Moment hierarchy for the mixed-spin (1/2, 1) Heisenberg model on a planar tiling (4³; 4⁴; 4⁶), J = (1, 1, −0.5)

Spins 1/2 (A, B and C sites) and 1 (D sites) sit on an infinite planar tiling with the polygons (4³; 4⁴; 4⁶) around its vertices. Its 2D cell has twelve sites (A, B1 to B6, C1 to C3, D1, D2), and D2(1,−1) is D2 shifted by (1,−1) cells. Each cell's 24 bonds form three symmetry classes:
class 1, J₁ = 1: B1–D1, B2–D1, B3–D1, B4–D2, B5–D2(1,−1), B6–D2 (making three-arm stars)
class 2, J₂ = 1: B1–C1, B1–C2, B2–C1, B2–C3, B3–C2, B3–C3, B4–C1, B4–C2(−1,1), B5–C2, B5–C3(0,−1), B6–C1, B6–C3(−1,0) (making a connected net)
class 3, J₃ = −0.5: A–B1, A–B2(0,−1), A–B3(−1,0), A–B4(0,−1), A–B5, A–B6 (making six-arm stars)
H = Σ J Sᵢ·Sⱼ counts each bond once, with ħ = 1. Bound the ground-state energy per site, e.

Bounds and proved ranges are rounded outwards (lower ends down, upper ends up). Gaps and percentages come from the printed numbers.

Let c₁, c₂, c₃ be the means of ⟨S·S⟩ over each class. Then e = 0.5 c₁ + c₂ − 0.25 c₃. Squares give a first bound. Their four-spin terms cancel by S×S = iS, and an unbonded pair is given its extreme S·S.
Let S be B1's spin, and L₁ the spin of D1, L₂ the sum over C1, C2 and L₃ the spin of A. For U = −3S − 0.5 L₁ − 0.5 L₂ + iS×(L₁ + L₂) and V = 1.5 + S·(L₁ + L₂),
  0 ≤ U†·U + V² = 9 + 10S·L₁ + 10S·L₂ + L₁² + 2L₁·L₂ + L₂².
On average S·L₁ = c₁, S·L₂ = 2c₂, L₁² = 2, L₁·L₂ ≤ 1 and L₂² ≤ 2, so 10c₁ + 20c₂ ≥ −15.
Multiplying by 0.05 gives e ≥ −0.75 + R, with the remainder R = −0.25 c₃. Since c₃ ≤ 1/4, R ≥ −0.0625. So e ≥ −0.8125.

Any state bounds e from above. These repeat a unit along the given cell vectors, perhaps with commuting or disjoint gates on top, so that interval arithmetic can evaluate them on the infinite lattice.
optimized unit | repeated by | e ≤
twelve unentangled spins | (1,0) (0,1) | −0.5625 + 10⁻⁶
twelve spins with 24 commuting gates exp(−iθSᶻSᶻ), one a bond, in local axes | (1,0) (0,1) | −0.7040
one 12-site cluster | (1,0) (0,1) | −0.7093
one 12-site cluster joined by two 4-site gates | (1,0) (0,1) | −0.7291

The matrix ⟨P†Q⟩ over any list of operators is positive semidefinite in every state. A ground state averaged over symmetries keeps its energy, so entries can be equated under translations and 12 point operations, and many vanish or coincide by spin symmetries and time reversal. Optimizing over the remaining entries, or moments, is a semidefinite program, whose dual certificate is verified in interval arithmetic. Lists are centred on A, B1, C1 and D1, with 1 included, and reach is the sum of an operator's sites' distances from the centre, in bonds. For example, with A, B1, B5 as sites 0 to 2, the matrix's real part, summed over components, includes
P \ Q | S₀ | S₁ | S₂ | iS₀×S₁ | iS₀×S₂
S₀ | 3/4 | c₃ | c₃ | −c₃ | −c₃
S₁ | c₃ | 3/4 | ⟨S₁·S₂⟩ | c₃ | 0
S₂ | c₃ | ⟨S₁·S₂⟩ | 3/4 | 0 | c₃
iS₀×S₁ | −c₃ | c₃ | 0 | 3/8 − (1/2)c₃ | (1/2)⟨S₁·S₂⟩
iS₀×S₂ | −c₃ | 0 | c₃ | (1/2)⟨S₁·S₂⟩ | 3/8 − (1/2)c₃

rung | operators added (how many at each centre) | moments | e ≥ | relative gap to −0.7291 | uncertified c₁, c₂, c₃ | seconds
1 | Sᵢ to reach 1 (7+5+5+4) | 12 | −1.5499 | 113% | −1.22, −0.75, 0.75 | <0.1
2 | Sᵢ to reach 3 (31+28+27+25) | 66 | −1.5499 | 113% | −1.22, −0.75, 0.75 | <0.1
3 | Sᵢ·Sⱼ on bonds to reach 5 (48+40+38+33) | 210 | −0.9526 | 31% | −0.94, −0.43, 0.24 | 0.2
4 | Sᵢ×Sⱼ on bonds to reach 5 (48+40+38+33) | 494 | −0.7810 | 7.1% | −0.78, −0.34, 0.21 | 0.6
5 | rank-2 SᵢSⱼ on bonds to reach 5 (48+40+38+33) | 494 | −0.7810 | 7.1% | −0.78, −0.34, 0.21 | 0.6
6 | products of spins two steps apart to reach 2 (81+45+42+27) | 1280 | −0.7676 | 5.3% | −0.76, −0.34, 0.20 | 2
7 | three-spin products to reach 2 (60+24+24+12) | 1361 | −0.7642 | 4.8% | −0.76, −0.33, 0.20 | 4
8 | Sᵢ to reach 6 (103+95+93+88); Sᵢ×Sⱼ on bonds to reach 7 (72+72+72+72); three-spin products to reach 4 (156+92+88+60) | 4442 | −0.7569 | 3.8% | −0.76, −0.33, 0.20 | 45
Rank 2 is the symmetric traceless part of the tensor product, and pairs two steps apart get all three products. Three-spin products live on connected triples, as Sᵢ(Sⱼ·Sₖ) and Sᵢ·(Sⱼ×Sₖ). The levels of a two-arm star require c₁ + c₂ ≥ −1.25, but rungs 1, 2 and 3 have −1.97, −1.97 and −1.37. Rung 4 has −1.12.

Starting from rung 7's −0.7642, each group of operators is either dropped or extended by one shell, and the extensions' gains were used to choose rung 8:
operators | e ≥ if dropped | next reach (how many) | moments | e ≥ if extended
Sᵢ | −0.7777 | 4 (43+46+47+49) | 1744 | −0.7625
Sᵢ·Sⱼ on bonds | −0.7652 | 7 (72+72+72+72) | 1660 | −0.7640
Sᵢ×Sⱼ on bonds | −0.7729 | 7 (72+72+72+72) | 1957 | −0.7621
rank-2 SᵢSⱼ on bonds | −0.7642 | 7 (72+72+72+72) | 2256 | −0.7642
products of spins two steps apart | −0.7698 | 4 (207+162+156+117) | 2781 | −0.7615
three-spin products | −0.7676 | 3 (132+76+72+48) | 1648 | −0.7612
Dropping Sᵢ costs most, 0.0135 or 38% of that rung's gap. Of the extensions that were run, that of three-spin products gains most, 0.003 or 8.5% of that rung's gap. Adding Sᵢ·Sⱼ on bonds gained 0.5973 at first, but only 0.001 of that is lost by dropping them now.

Rung 8 raises the −0.8125 worked out above to −0.7569, with a separate certificate that isn't printed. So −0.7569 ≤ e ≤ −0.7291, which is 0.1666 to 0.1944 below the unentangled state's −0.5625. Quantum Monte Carlo on 768 sites at temperature 1/20 gives an uncertified −0.7420 ± 0.0001, 54% of the way from the lower bound to the upper. Minimizing and maximizing a mean under rung 7 and e ≤ −0.7291 bounds it too.
symmetry-averaged mean | rung 8, uncertified | best trial state | proved range
c₁ | −0.756 | −0.744 | −0.825 to −0.630
c₂ | −0.330 | −0.309 | −0.361 to −0.272
c₃ | 0.198 | 0.191 | 0.043 to 0.241
S·S on A–C1 (2 steps) | −0.244 | not run | −0.338 to 0.011
S·S on A–D1 (2 steps) | −0.448 | not run | −0.601 to 0.017
S·S on A–B2 (3 steps) | 0.200 | not run | ≥ −0.040
S·S on A–C3 (4 steps) | −0.226 | not run | not run
S·S on A–A(1,0) (4 steps) | 0.257 | not run | not run

At other values of J₃, rung 7 and a state with commuting gates, its repeating unit and angles chosen afresh for each row, give these bounds, beside the rung's uncertified means:
J₃ | e ≥ | e ≤ | relative gap | c₁ | c₂ | c₃ | S·S on A–C1
−1.1 | −0.8267 | −0.7691 | 7.5% | −0.75 | −0.33 | 0.21 | −0.26
−0.9 | −0.8055 | −0.7473 | 7.8% | −0.75 | −0.33 | 0.21 | −0.26
−0.7 | −0.7846 | −0.7255 | 8.1% | −0.76 | −0.33 | 0.21 | −0.26
−0.3 | −0.7444 | −0.6825 | 9.1% | −0.76 | −0.33 | 0.19 | −0.25
−0.1 | −0.7257 | −0.6613 | 9.7% | −0.77 | −0.33 | 0.18 | −0.23
0.3 | −0.7434 | −0.6860 | 8.4% | −0.76 | −0.33 | −0.22 | 0.21